Choosing operators to bound an ionization energy: three empty orbitals and three lone pairs of GeS at 5.25 Å

GeS, with its nuclei 5.25 Å apart along z. We keep 6 electrons in 6 localized RHF/def2-TZVP orbitals, and freeze the other 42. Filled in the mean field: 1 = s(S), 2 = s(Ge), 3 = pz(Ge). Empty: 4 = pz(S), 5 = px(Ge), 6 = py(Ge).

Let a_p and b_p remove an up and a down electron from orbital p, and E_pq = a_p†a_q + b_p†b_q. Then H = Σ h_pq E_pq + ½ Σ (pq|rs) (E_pq E_rs − δ_qr E_ps) is defined by these rounded integrals, with h_pq = h_qp and (pq|rs) = (qp|rs) = (rs|pq). Any others are set to zero. That can drop small repulsion integrals, apart from their mean field, which we add to h. With that and the rounding, this H is only a model of the active space. Energies are in millihartree.
h11 = −1818, h22 = −1801, h33 = −1408, h44 = −1325, h55 = −1428, h66 = −1428, h12 = −1, h13 = −4, h14 = 45, h23 = −29, h24 = −8, h34 = −10
(11|11) = 526, (11|22) = 101, (11|33) = 107, (11|44) = 475, (11|55) = 99, (11|66) = 99, (22|22) = 408, (22|33) = 348, (22|44) = 106, (22|55) = 365, (22|66) = 365, (33|33) = 332, (33|44) = 113, (33|55) = 308, (33|66) = 308, (44|44) = 470, (44|55) = 103, (44|66) = 103, (55|55) = 362, (55|66) = 320, (66|66) = 362
(14|14) = 102, (23|23) = 74, (25|25) = 79, (26|26) = 79, (34|34) = 5, (35|35) = 20, (36|36) = 20, (56|56) = 21
(11|23) = 14, (11|34) = −29, (22|14) = −11, (22|24) = 3, (22|34) = 24, (33|14) = −12, (33|24) = 2, (33|34) = 21, (44|23) = 15, (44|34) = −29, (55|14) = −10, (55|24) = 3, (55|34) = 20, (66|14) = −10, (66|24) = 3, (66|34) = 20
(13|14) = −8, (14|23) = −3, (23|24) = 8, (35|45) = 2, (36|46) = 2

Let E₁ be the lowest energy of this finite-basis H for 6 electrons with total spin 0 (sector 1), and E₂ that for 5 electrons with total spin 1/2 (sector 2), in the same orbitals. To bound E₂ − E₁ we need both energies from both sides. ⟨H⟩ is linear in the moments γ_pq = ⟨E_pq⟩ and Γ(pq|rs) = ⟨E_pq E_rs⟩ − δ_qr γ_ps, the spin-free one- and two-electron reduced density matrices (RDMs). As H is real, we can take the state to be real, with γ_pq = γ_qp and Γ(pq|rs) = Γ(rs|pq) = Γ(qp|sr). Minimizing ⟨H⟩ over all values of the moments that meet a chosen set of necessary conditions is a semidefinite program, and gives a lower bound (the variational 2-RDM method, or bootstrap).

Our operators are the excitations E_pq, the triplet excitations M_pq = √6 b_p†a_q, the singlet pairs S_pq = b_q a_p + b_p a_q, the triplet pairs T_pq = √6 a_q a_p, the hole pairs S† and T†, and c_p = √2 a_p and c†. The square roots only clear fractions. Averaging a state over all directions of its spin leaves γ and Γ unchanged, so we always do so, for trial states too. Then γ and Γ determine the averages of our operators' products. Normal ordering gives
⟨E_pq†E_rs⟩ = δ_pr γ_qs + Γ(qp|rs)
⟨S_pq†S_rs⟩ = Γ(pr|qs) + Γ(ps|qr)
⟨T_pq†T_rs⟩ = Γ(pr|qs) − Γ(ps|qr)
For holes, add 2δ_pq w_rs + 2δ_rs w_pq − δ_ps w_rq − δ_rq w_ps to each Γ(pq|rs), where w = δ − γ.

The N-representability conditions that we impose are:
- Sum rules, two for the number of electrons and one for the total spin: in sector 1, Σ γ_pp = 6, Σ_r Γ(pq|rr) = 5γ_pq and Σ_r Γ(pr|rq) = −γ_pq, and in sector 2, Σ γ_pp = 5, Σ_r Γ(pq|rr) = 4γ_pq and Σ Γ(pq|qp) = −4.
- Box bounds: 0 ≤ γ_pp ≤ 2, 0 ≤ Γ(pp|qq) ≤ 4, and any other γ is within ±1 and Γ within ±2.
- ⟨A†A⟩ ≥ 0 for each single operator A above.
- The square O†O has ⟨O†O⟩ ≥ 0 for every real combination O of the operators in a chosen basis, so that their moment matrix ⟨A†B⟩ is positive semidefinite. It has a block for each type of operator, and the constant 1 counts as type E. Complete blocks give the P (S, T), Q (S†, T†) and G (E, M) conditions.

This H is small enough to diagonalize, so we do that first. To make a trial state for each sector, we take the main kets of its exact lowest state, and optimize and round their amplitudes. Each trial state, which we don't normalize, gives an upper bound. In its kets, pq creates the singlet pair a_p†b_q† + a_q†b_p†, pp creates a_p†b_p†, and a lone p creates a_p†.
ψ₁ = 200|11 22 33⟩ − 64|11 22 55⟩ − 64|11 22 66⟩ − 21|22 33 44⟩ − 17|11 33 55⟩ − 17|11 33 66⟩ + 16|11 55 66⟩ + 7|22 44 55⟩ + 7|22 44 66⟩ + 2|33 44 55⟩ + 2|33 44 66⟩ − 2|44 55 66⟩
Its energy is U₁ ≈ −6748.599, and its correlation energy, counted from its first ket, is 37. The orbitals hold 1.98, 1.97, 1.66, 0.02, 0.19 and 0.19 electrons, each rounded separately.

ψ₂ = 100|11 22 5⟩ − 11|11 66 5⟩ − 10|11 33 5⟩ − 10|22 44 5⟩ − 2|14 22 5⟩ + |33 44 5⟩ + |44 66 5⟩
Its energy is U₂ ≈ −6506.761, and its correlation energy, counted from its first ket, is 28. The orbitals hold 1.98, 1.96, 0.02, 0.02, 1.00 and 0.02 electrons. We also solve each sector with complete blocks beforehand, and use those bounds and the exact energies to decide when to stop.

Each sector's gap is its U minus its lower bound, a gain is a rise of that bound, and the window on E₂ − E₁ is the sum of the two gaps. We use one basis for both sectors. We start with the operators that come nearest to annihilating ψ₁:
Block E: E12, E13, E14, E15, E16, E21, E23, E24, E25, E26, E34, E44, E54, E64
Block M: all but M31, M32, M35, M36, M41, M42, M43, M45, M46, M51, M52, M53, M56, M61, M62, M63 and M65
Block S: S14, S24, S34, S35, S36, S44, S45, S46, S56
Block S†: S11†, S12†, S13†, S14†, S15†, S16†, S22†, S23†, S24†, S25†, S26†
Block T: T14, T24, T34, T35, T36, T45, T46, T56
Block T†: all but T34†, T35†, T36†, T45†, T46† and T56†
Block c: c4
Block c†: c1†, c2†
The bounds are then −7812 and −7526.

At each step we look for single operators or groups of up to three that would rule out either sector's minimizer, and shortlist them by cheap estimates that use the trial states. We try each candidate by solving both sectors again, and keep the one that narrows the window most per operator. Those that we show or work through are picked afterwards: the winner, the best for each sector alone, and a sample that favours the better ones. We give each with the lowest eigenvalue that its block would have at each sector's minimizer. It can gain only where that is negative. Choices are made before rounding, and ties or very near ties are broken arbitrarily. Gains, losses and computed bounds follow from the rounded gaps, so a very small gain or loss shows as zero. Moments, matrix entries, weights and other diagnostics are each rounded from unrounded values, so they can disagree in the last digits, or show as zero when small. Numbers are computed in floating point unless they are called proved. Proved bounds are rounded outwards, and their differences come from the printed numbers. By the minimizer we mean the optimal moments, taken near their analytic centre if they aren't unique.

The dual solution is a certificate: it writes ⟨H⟩ as the bound plus nonnegative terms, such as weighted squares. A term's slack is its value in ψ, so the slacks add up to the gap and show where the bound, or ψ, falls short. In a tight certificate, an operator's square can therefore have a large weight only if the operator nearly annihilates ψ. A certificate's split into squares isn't unique, so squares that we quote in different places can come from different splits.

Step 1. The gaps are 1063 and 1019. We try 24 candidates, and show 8.
Sector 1. Slack in each block or other part of the certificate, leaving out any that rounds to zero: box bounds 948, single operators 92, E 3, M 5, S 7, S† 6, T† 2.
Sector 1. Terms with most slack, taking at most one from each block: 102(2 + Γ(14|14)) has 183; 74(2 + Γ(23|23)) has 155.
The minimizer in sector 1 has Γ(14|14) = −2 (−0.21 in ψ₁; coefficient 102 in ⟨H⟩, counting every term with this moment), Γ(11|11) = 0 (1.98 in ψ₁) and Γ(44|44) = 0.00. For O = S11 + S44,
⟨O†O⟩ = 2Γ(11|11) + 2Γ(44|44) + 4Γ(14|14) = 0.00 + 0.00 − 8.00 = −8.00, against 3.2 in ψ₁.
add | eigenvalue in sector 1 | in sector 2 | gain in sector 1 | in sector 2
M31 | −8.0 | −8.9 | 42 | 51
M32 | −8.7 | −7.7 | 166 | 133
M35, M53 | −9.0 | −5.9 | 43 | 41
M42 | −7.2 | −7.7 | 41 | 54
S11 | −6.0 | −5.9 | 242 | 262
S22, S55, S66 | −11 | −11 | 331 | 341
S44† | −4.9 | −4.8 | 212 | 233
S55† | −4.0 | −3.0 | 145 | 109
We keep S11, which takes a singlet pair from s(S). The new certificate in sector 2 has S11 in the square of S44 + 0.45 S11 + 0.25 S14 − 0.16 S34 + …, with weight 57, and its cross terms with S11 supply all of the coefficient 102 of Γ(14|14) in ⟨H⟩.

Step 2. The gaps are 821 and 757. We try 25 candidates, and show 7.
Sector 2. Slack by part: box bounds 652, single operators 49, E 1, M 18, S 29, S† 7, T 1.
The minimizer in sector 2 has Γ(26|26) = −2 (−0.21 in ψ₂; coefficient 79 in ⟨H⟩), Γ(36|36) = −2 (0.02 in ψ₂; coefficient 20 in ⟨H⟩), Γ(23|23) = −2 (−0.20 in ψ₂; coefficient 74 in ⟨H⟩), γ22 = 1.50, γ33 = 0.45, γ66 = 0.53, Γ(22|22) = 1.14, Γ(33|33) = 0 and Γ(66|66) = 0. For O = S22† + 0.9 S66† + 0.8 S33†,
⟨O†O⟩ = [4 − 4γ22 + 2Γ(22|22)] + 0.81[4 − 4γ66 + 2Γ(66|66)] + 0.64[4 − 4γ33 + 2Γ(33|33)] + 3.6Γ(26|26) + 3.2Γ(23|23) + 2.88Γ(36|36) = 0.28 + 1.52 + 1.41 − 7.20 − 6.40 − 5.76 = −16.15, against 4.5 in ψ₂.
add | eigenvalue 1 | eigenvalue 2 | gain 1 | gain 2
E32 | −2.9 | −2.9 | 174 | 144
M35 | −5.2 | −4.8 | 8 | 6
S33† | −3.2 | −3.8 | 131 | 109
S33†, S55†, S66† | −11 | −11 | 567 | 506
S33†, S66† | −7.2 | −7.0 | 328 | 278
S55†, S66† | −8.0 | −6.7 | 345 | 281
S66† | −4.0 | −3.0 | 145 | 109
We keep S33†, S55† and S66†.

Step 3. The gaps are 253.7 and 251.2. We try 22 candidates, and show 7.
Sector 1. Slack by part: box bounds 86, single operators 4, E 2, M 4, S 133, S† 24, T† 1.
The minimizer in sector 1 has Γ(23|24) = −2 (0.00 in ψ₁; coefficient 16 in ⟨H⟩) and Γ(35|45) = −2 (0.00 in ψ₁; coefficient 4 in ⟨H⟩). For A = S34†, B = S22† and C = S55†,
⟨A†A⟩ = 2 − γ33 − γ44 + Γ(33|44) + Γ(34|43) = 0.94
⟨A†B⟩ = 2Γ(23|24) = −4, ⟨B†B⟩ = 4 − 4γ22 + 2Γ(22|22) = 0.18
⟨A†C⟩ = 2Γ(35|45) = −4, ⟨B†C⟩ = 2Γ(25|25) = −0.09, ⟨C†C⟩ = 4 − 4γ55 + 2Γ(55|55) = 0.33
So O = A + 0.8B + 0.7C has ⟨O†O⟩ = −11, against 1.8 in ψ₁.
add | eigenvalue 1 | eigenvalue 2 | gain 1 | gain 2
E32 | −2.3 | −2.1 | 43.6 | 42.2
E43 | −2.4 | −2.3 | 16.5 | 20.1
M32 | −6.2 | −4.7 | 34.0 | 30.9
M35 | −4.9 | −4.7 | 6.8 | 6.1
S22, S55, S66 | −6.3 | −6.4 | 39.6 | 54.4
S66 | −3.9 | −3.7 | 7.8 | 8.0
S34† | −7.0 | −6.4 | 57.2 | 54.0
We keep S34†, which puts a singlet pair into pz(Ge) and pz(S). The new certificate in sector 1 has S34† in the square of S14† + 0.99 S22† − 0.74 S12† + 0.24 S34† + …, with weight 17, and its cross terms with S34† supply all of the coefficient 16 of Γ(23|24) in ⟨H⟩.

Step 4. The gaps are 196.5 and 197.2. We try 21 candidates, and show 7.
Sector 2. Terms with most slack: the square of S11 + 0.67 S44 + 0.24 S14 − 0.12 S34 + … with weight 21 has 71; the square of M45 with weight 10 has 29.
The minimizer in sector 1 has γ24 = 1 (0.00 in ψ₁; coefficient −16 in ⟨H⟩), γ34 = −1.00 (0.00 in ψ₁; coefficient −20 in ⟨H⟩), Γ(24|42) = −0.90 (−0.02 in ψ₁; coefficient 0 in ⟨H⟩), γ44 = 0.99, Γ(24|43) = 0.29 and Γ(34|43) = −0.04. For O = E24 − 0.6 E34 − 0.8,
⟨O†O⟩ = [γ44 + Γ(24|42)] + 0.36[γ44 + Γ(34|43)] + 0.64 − 1.2Γ(24|43) − 1.6γ24 + 0.96γ34 = 0.09 + 0.34 + 0.64 − 0.35 − 1.60 − 0.96 = −1.84, against 0.64 in ψ₁.
add | eigenvalue 1 | eigenvalue 2 | gain 1 | gain 2
1 | −1.1 | −0.72 | 8.3 | 23.3
E33 | −3.1 | −2.6 | 8.0 | 28.9
E42 | −1.7 | −1.5 | 10.9 | 9.9
M43 | −7.4 | −7.4 | 17.9 | 46.4
M63 | −2.5 | −1.9 | 1.3 | 11.0
S44† | −4.1 | −4.4 | 13.2 | 34.4
T34† | −3.8 | −4.2 | 16.7 | 14.9
We keep M43, which moves an electron from pz(Ge) to pz(S) and flips its spin. Since M43 takes an electron from the nearly empty pz(Ge), it nearly annihilates ψ₂, and its square averages to only 0.058 there. The new certificate in sector 2 has M43 in the square of M43 − 0.55 M22 − 0.21 M44 + 0.18 M21 + …, with weight 20, and its cross terms with M43 supply 22 of the coefficient 48 of Γ(22|34) in ⟨H⟩.

Step 5. The gaps are 178.6 and 150.8. We try 24 candidates, and show 7.
The minimizer in sector 1 has Γ(11|11) = 0 (1.98 in ψ₁), Γ(11|55) = 1.41 (0.37 in ψ₁), Γ(11|66) = 1.41 (0.37 in ψ₁), γ11 = 1, γ55 = 0.95, γ66 = 0.95, Γ(55|55) = 0, Γ(55|66) = 0 and Γ(66|66) = 0. For O = E11 − 0.7 E55 − 0.7 E66,
⟨O†O⟩ = [γ11 + Γ(11|11)] + 0.49[γ55 + Γ(55|55)] + 0.49[γ66 + Γ(66|66)] − 1.4Γ(11|55) − 1.4Γ(11|66) + 0.98Γ(55|66) = 1.00 + 0.47 + 0.47 − 1.97 − 1.97 + 0.00 = −2.00, against 3.3 in ψ₁.
add | eigenvalue 1 | eigenvalue 2 | gain 1 | gain 2
1 | −0.21 | −0.12 | 5.3 | 1.4
E11 | −0.28 | −0.64 | 4.2 | 3.9
E11, E55, E66 | −2.3 | −1.6 | 64.2 | 45.4
E31 | −1.5 | −1.5 | 11.4 | 7.7
M32 | −0.16 | −0.68 | 0.5 | 1.0
M56, M65 | 0 | −2.4 | 0.0 | 0.4
S13 | −0.11 | −0.29 | 0.4 | 10.8
We keep E11, E55 and E66. The sum E11 + E44 counts the electrons in s(S) and pz(S) together, and that number fluctuates much less than its parts: its variance is 0 in ψ₁, against 0.044 for E11 alone. The new certificate in sector 1 has E11 in the square of E55 + E66 − 0.88 E11 − 0.87 E44 − 0.31 E23 + …, with weight 18, and its cross terms with E11 supply 10 of the coefficient 28 of Γ(11|23) in ⟨H⟩.

Step 6. The gaps are 114.4 and 105.4. We try 20 candidates, and show 8.
The minimizer in sector 2 has γ44 = 0.84 (0.02 in ψ₂), Γ(11|11) = 0.31 (1.98 in ψ₂), γ11 = 1.16, Γ(11|44) = 0.00 and Γ(44|44) = 0.02. For O = E44 + 0.9 E11 − 1.4,
⟨O†O⟩ = [γ44 + Γ(44|44)] + 0.81[γ11 + Γ(11|11)] + 1.96 + 1.8Γ(11|44) − 2.8γ44 − 2.52γ11 = 0.86 + 1.19 + 1.96 + 0.00 − 2.35 − 2.92 = −1.26, against 0.16 in ψ₂.
add | eigenvalue 1 | eigenvalue 2 | gain 1 | gain 2
1 | −0.43 | −0.43 | 75.6 | 65.3
E31 | −1.5 | −1.5 | 10.7 | 8.2
E32 | −1.2 | −1.1 | 7.6 | 7.4
E33 | −1.4 | −0.81 | 68.3 | 30.8
M32 | −0.67 | −0.87 | 3.1 | 5.6
S55 | −0.32 | −1.2 | 0.0 | 0.3
S36† | −0.17 | −0.16 | 0.5 | 1.1
T34† | −2.9 | −2.4 | 10.0 | 8.2
We keep the constant.

Step 7. The gaps are 38.8 and 40.1. We try 21 candidates, and show 7.
Sector 1. Slack by part: box bounds 12.3, single operators 0.4, E 4.8, M 2.5, S 4.8, S† 13.8, T† 0.2.
Sector 1. Terms with most slack: 4.7(2 − Γ(14|23)) has 9; the square of S22† + 0.26 S55† + 0.26 S66† + 0.24 S33† + … with weight 73 has 7; the square of S44 + 0.2 S11 − 0.18 S34 + 0.03 S14 + … with weight 127 has 5.
The minimizer in sector 2 has Γ(14|23) = 2 (0.00 in ψ₂; coefficient −6 in ⟨H⟩), γ11 = 1.98, γ33 = 0.08, Γ(14|41) = −0.02 and Γ(23|32) = −0.07. For O = E23 − 0.6 E41,
⟨O†O⟩ = [γ33 + Γ(23|32)] + 0.36[γ11 + Γ(14|41)] − 1.2Γ(14|23) = 0.01 + 0.71 − 2.40 = −1.68, against 0.73 in ψ₂.
add | eigenvalue 1 | eigenvalue 2 | gain 1 | gain 2
E41 | −1.3 | −1.3 | 16.1 | 14.0
E43 | −0.0082 | −0.025 | 0.2 | 0.1
M32 | −1.8 | −0.59 | 11.0 | 6.7
M35, M53 | 0 | −2.4 | 0.0 | 0.0
M41 | −0.79 | −0.70 | 14.1 | 10.7
S33, S66 | −0.14 | −2.1 | 1.6 | 0.2
T34† | −4.0 | −2.1 | 12.0 | 10.3
We keep E41, which moves an electron from s(S) to pz(S). To see why E14 and E41 go together, note that E14|22 33 44⟩ = E41|11 22 33⟩. These kets have amplitudes −21 and 200 in ψ₁, so they cancel in E14 + 0.1 E41. Its square averages to 0.00008 in ψ₁, against 0.022 for E14 alone. The new certificate in sector 1 has E41 in the square of E14 + 0.16 E41 − 0.13 E23 − 0.18 + …, with weight 149, and its cross terms with E41 supply all of the coefficient −6 of Γ(14|23) in ⟨H⟩.

Step 8. The gaps are 22.67 and 26.08. We try 27 candidates, and show 7.
Sector 2. Slack by part: box bounds 0.7, single operators 0.8, E 2.8, M 0.9, S 0.6, S† 19.8, T 0.2, T† 0.3.
Sector 2. Terms with most slack: the square of S22† + 0.28 S55† + 0.28 S66† + 0.27 S33† + … with weight 65 has 16.
The minimizer in sector 1 has Γ(34|34) = −0.35 (0.00 in ψ₁; coefficient 5 in ⟨H⟩), Γ(11|11) = 1.91, Γ(13|13) = 0.00, Γ(14|14) = −0.29, Γ(33|33) = 1.79 and Γ(44|44) = 0.047. For O = S44 + 0.2 S33 + 0.1 S11,
⟨O†O⟩ = 2Γ(44|44) + 0.08Γ(33|33) + 0.02Γ(11|11) + 0.8Γ(34|34) + 0.4Γ(14|14) + 0.08Γ(13|13) = 0.094 + 0.143 + 0.038 − 0.280 − 0.116 + 0.000 = −0.121, against 0.13 in ψ₁.
add | eigenvalue 1 | eigenvalue 2 | gain 1 | gain 2
E63 | 0 | −0.060 | 0.00 | 0.00
M41 | −0.040 | −0.075 | 0.26 | 1.07
M56, M65 | −5.4 | 0 | 4.49 | 0.00
S33 | −0.12 | −0.021 | 1.32 | 0.01
S33, S55, S66 | −3.7 | −2.9 | 11.90 | 13.63
S36† | −0.0020 | 0 | 0.00 | 0.00
S44† | −0.17 | −0.042 | 5.55 | 1.47
We keep S33, S55 and S66. Since S66 takes an electron from the nearly empty py(Ge), it nearly annihilates ψ₂, and its square averages to only 0.047 there. The new certificate in sector 2 has S66 in the square of S66 + 0.57 S55 + 0.56 S33 + 0.1 S34 + …, with weight 4.1, and its cross terms with S66 supply 9.2 of the coefficient 20 of Γ(36|36) in ⟨H⟩.

Step 9. The gaps are 10.77 and 12.45. We try 19 candidates, and show 9.
Sector 2. Slack by part: E 3.0, M 3.5, S 1.3, S† 3.9, T 0.2, T† 0.6.
Sector 2. Terms with most slack: the square of S22† + 0.15 S55† + 0.15 S66† + 0.14 S33† + … with weight 132 has 2.2; the square of M22 − 0.94 M44 − 0.62 M11 − 0.19 M33 + … with weight 24 has 2.0; the square of E14 − 0.66 E11 − 0.55 E44 + 1.38 + … with weight 84 has 1.4.
The minimizer in sector 2 has Γ(13|24) = −0.31 (0.00 in ψ₂; coefficient 0 in ⟨H⟩), Γ(14|23) = 0.24 (0.00 in ψ₂; coefficient −6 in ⟨H⟩), Γ(11|22) = 3.82, Γ(12|21) = −1.90, Γ(33|44) = 0.001 and Γ(34|43) = 0.000. For O = T34 + 0.1 T12,
⟨O†O⟩ = [Γ(33|44) − Γ(34|43)] + 0.01[Γ(11|22) − Γ(12|21)] + 0.2[Γ(13|24) − Γ(14|23)] = 0.001 + 0.057 − 0.110 = −0.052, against 0.059 in ψ₂.
add | eigenvalue 1 | eigenvalue 2 | gain 1 | gain 2
E22 | −0.059 | −0.022 | 2.69 | 1.28
E31 | −0.16 | −0.052 | 0.48 | 0.31
E43 | −0.017 | −0.0062 | 0.20 | 0.42
E62 | 0 | −0.019 | 0.00 | 0.29
M42 | −0.0049 | −0.053 | 0.04 | 0.38
M61, M62, M63 | 0 | −0.034 | 0.00 | 0.01
M62, M63 | 0 | −0.031 | 0.00 | 0.01
S44† | −0.14 | −0.041 | 6.58 | 2.42
T12 | −0.060 | −0.067 | 0.22 | 0.34
We keep S44†, which puts a singlet pair into pz(S). Note that S11†|22 33 44⟩ = S44†|11 22 33⟩. These kets have amplitudes −21 and 200 in ψ₁, so they cancel in S11† + 0.1 S44†. Its square averages to 0.00017 in ψ₁, against 0.044 for S11† alone. The new certificate in sector 1 has S44† in the square of S11† + 0.12 S14† + 0.12 S44† + …, with weight 108, and its cross terms with S44† supply 51 of the coefficient 102 of Γ(14|14) in ⟨H⟩.

Step 10. The gaps are 4.19 and 10.03. We try 22 candidates, and show 8.
The minimizer in sector 1 has Γ(22|44) = 0.126 (0.04 in ψ₁), Γ(11|22) = 3.909 (3.888 in ψ₁), γ11 = 1.962, γ22 = 1.955, γ44 = 0.07, Γ(11|11) = 1.950, Γ(11|44) = 0.054, Γ(22|22) = 1.954 and Γ(44|44) = 0.03. For O = E11 − E22 + 0.6 E44,
⟨O†O⟩ = [γ11 + Γ(11|11)] + [γ22 + Γ(22|22)] + 0.36[γ44 + Γ(44|44)] − 2Γ(11|22) + 1.2Γ(11|44) − 1.2Γ(22|44) = 3.912 + 3.909 + 0.036 − 7.818 + 0.065 − 0.151 = −0.047, against 0.075 in ψ₁.
add | eigenvalue 1 | eigenvalue 2 | gain 1 | gain 2
E22 | −0.040 | −0.016 | 1.44 | 0.92
E31 | −0.13 | −0.11 | 0.54 | 0.13
E32 | −0.17 | −0.076 | 0.97 | 1.03
E42 | −0.0028 | −0.079 | 0.03 | 0.27
S12 | −0.00046 | −0.022 | 0.00 | 0.03
S13 | −0.0016 | −0.021 | 0.00 | 0.04
S45† | −0.0016 | −0.0053 | 0.00 | 0.00
T23 | −0.0067 | −0.00068 | 0.02 | 0.00
We keep E22, which counts the electrons in s(Ge). The new certificate in sector 1 has E22 in the square of E11 + 0.92 E44 − 0.17 E22 − 1.66 + …, with weight 84.

Step 11. The gaps are 2.749 and 9.11. We try 20 candidates, and show 9.
The minimizer in sector 1 has Γ(14|23) = 0.26 (0.00 in ψ₁; coefficient −6 in ⟨H⟩), γ22 = 1.96, γ44 = 0.02, Γ(14|41) = 0.00 and Γ(23|32) = −1.67. For O = E14 − 0.6 E32,
⟨O†O⟩ = [γ44 + Γ(14|41)] + 0.36[γ22 + Γ(23|32)] − 1.2Γ(14|23) = 0.020 + 0.104 − 0.312 = −0.188, against 0.14 in ψ₁.
add | eigenvalue 1 | eigenvalue 2 | gain 1 | gain 2
E31 | −0.092 | −0.065 | 0.357 | 0.10
E32 | −0.17 | −0.057 | 1.100 | 1.12
E42 | −0.014 | −0.061 | 0.121 | 0.60
M42 | −0.028 | −0.088 | 0.083 | 0.62
M62 | −0.024 | −0.036 | 0.000 | 0.00
S12 | −0.0038 | −0.051 | 0.011 | 0.14
S13 | −0.00014 | −0.032 | 0.001 | 0.06
S22 | −0.055 | −0.13 | 0.500 | 1.27
T23 | −0.019 | −0.0070 | 0.030 | 0.01
We keep E32, which moves an electron from s(Ge) to pz(Ge). Note that E23|11 33 5⟩ = E32|11 22 5⟩. These kets have amplitudes −10 and 100 in ψ₂, so they cancel in E23 + 0.1 E32. Its square averages to 0.00002 in ψ₂, against 0.020 for E23 alone. The new certificate in sector 2 has E32 in the square of E23 + 0.54 E44 − 0.26 E14 + 0.13 E32 − 0.98 + …, with weight 35, and its cross terms with E32 supply −2.4 of the coefficient −6 of Γ(14|23) in ⟨H⟩.

With 17 operators added, the gaps are 1.649 and 7.99. We stop here to keep the program small. Complete blocks would leave 0.993 and 4.87.

The sum-of-squares certificate for the conditions that we chose, rounded to rational numbers and verified in exact arithmetic, proves E₁ ≥ −6750.249. These are some of its main squares:
weight | operator | slack
150 | S22† + 0.13 S33† + 0.13 S55† + 0.13 S66† + … | 0.13
112 | S11† + 0.11 S44† + … | 0.02
108 | S44 − 0.2 S34 + 0.11 S11 + 0.1 S14 + … | 0.12
97 | E11 + 0.88 E44 + 0.17 E23 − 1.7 + … | 0.30
Note that S22†|11 33 55⟩ = S55†|11 22 33⟩. These kets have amplitudes −17 and 200 in ψ₁, so they cancel in S22† + 0.085 S55†. Its square averages to 0.033 in ψ₁, against 0.068 for S22† alone.

The sum-of-squares certificate for the conditions that we chose, rounded to rational numbers and verified in exact arithmetic, proves E₂ ≥ −6514.75. These are some of its main squares:
weight | operator | slack
222 | E11 + 0.88 E44 − 0.14 E34 − 1.78 + … | 0.4
133 | S22† + 0.15 S55† + 0.15 S66† + 0.12 S33† + … | 1.7
113 | S11† + 0.11 S44† + … | 0.1
103 | S44 − 0.21 S34 + 0.11 S11 + 0.11 S14 + … | 0.1

With the trial states, we have proved −6750.25 ≤ E₁ ≤ −6748.59 and −6514.75 ≤ E₂ ≤ −6506.76, and so 233.84 ≤ E₂ − E₁ ≤ 243.49. In particular, sector 1 is the lower. This holds for this rounded H, and is not a bound for the real molecule. Our earlier diagonalization gave E₂ − E₁ ≈ 241.45.